A ring of 20 squares around 1/4 of a flux quantum

· · A · · ·
B C D · · ·
E F G H I J
K ○ ○ ○ ○ L
M N O P Q R
· S T · · ·

A flux f = 1/4 threads the hole ○, and the lettered unit squares are field-free, with Neumann walls. Bound the lowest eigenvalue λ₁ of the continuum magnetic Laplacian.

Bounds, including those on the difference between two levels, are rounded outwards (lower ones down, upper ones up). Gaps and that difference come from the printed bounds.

For an upper bound, let ψ have constant modulus, and let its phase change only across the strips from the hole to the outside: H, I, K, L, P and Q of length 1; CF, NS and OT of length 2; ADG of length 3. They add like resistors, to Σ1/length = 47/6, so λ₁ ≤ (π/2)²/(20×47/6) ≤ 0.0158.

From below, split ψ into its means on the squares and a remainder, which costs at least π². That gives 1/λ₁ ≤ 1/a + 1/π², where a is the lowest level of the squares' graph Laplacian, with the phase π/2 on MN. Less 0.00929, that matrix has these Gaussian pivots:

square | neighbours | diagonal | pivot
A | D | 0.99071 | 0.991
B | C E | 1.99071 | 1.991
C | B D F | 2.99071 | 2.488
D | A C G | 2.99071 | 1.579
E | B F K | 2.99071 | 2.361
F | C E G | 2.99071 | 1.821
G | D F H | 2.99071 | 1.391
H | G I | 1.99071 | 1.272
I | H J | 1.99071 | 1.204
J | I L | 1.99071 | 1.160
K | E M | 1.99071 | 1.107
L | J R | 1.99071 | 1.100
M | K N | 1.99071 | 1.064
N | M O S | 2.99071 | 2.051
O | N P T | 2.99071 | 2.503
P | O Q | 1.99071 | 1.591
Q | P R | 1.99071 | 1.362
R | L Q | 1.99071 | 0.316
S | N T | 1.99071 | 1.325
T | O S | 1.99071 | 0.00015

All 20 are positive, so a > 0.00929 and λ₁ ≥ 0.00928. On Crouzeix–Raviart triangles of diameter h:

h | edges | Liu's bound | linear Ritz | gap/Ritz | time
1 | 137 | 0.0101 | 0.0122 | 17% | 20 ms
1/2 | 514 | 0.01063 | 0.01148 | 7.4% | 30 ms
1/4 | 1988 | 0.01086 | 0.01121 | 3.1% | 60 ms
1/8 | 7816 | 0.01096 | 0.01110 | 1.3% | 0.3 s

Given Liu's bound on a higher level, Lehmann–Goerisch with quartic elements encloses two.

f | graph bound | given | λ₁ | λ₂ | strips' bound
1/10 | 0.00149 | λ₃ ≥ 0.218 | 0.001784 to 0.001785 | 0.1342 to 0.1343 | 3π²/11750 ≤ 0.00252
1/5 | 0.00597 | λ₃ ≥ 0.243 | 0.007095 to 0.007096 | 0.1115 to 0.1116 | 6π²/5875 ≤ 0.0101
1/4 | 0.00928 | λ₃ ≥ 0.255 | 0.01102 to 0.01103 | 0.09974 to 0.09975 | 3π²/1880 ≤ 0.0158
3/10 | 0.0131 | λ₃ ≥ 0.267 | 0.01575 to 0.01576 | 0.08834 to 0.08835 | 27π²/11750 ≤ 0.0227
2/5 | 0.0227 | λ₃ ≥ 0.286 | 0.02707 to 0.02708 | 0.06783 to 0.06785 | 24π²/5875 ≤ 0.0404
9/20 | 0.0274 | λ₃ ≥ 0.291 | 0.03269 to 0.03270 | 0.05987 to 0.05988 | 243π²/47000 ≤ 0.0511
1/2 | 0.0299 | λ₃ ≥ 0.293 | 0.03553 to 0.03554 | 0.05625 to 0.05626 | 3π²/470 ≤ 0.0630

At f = 1/2 they avoid crossing by 0.0207 to 0.0208, and the lower quartic state has these probabilities, in percent and uncertified:

   ·    ·  8.7    ·    ·    ·
 8.7  8.5  8.1    ·    ·    ·
 8.3  8.1  7.2  4.9  2.6  1.2
 7.4    ○    ○    ○    ○  0.3
 6.3  5.1  3.6  1.7  0.4 <0.1
   ·  4.8  4.1    ·    ·    ·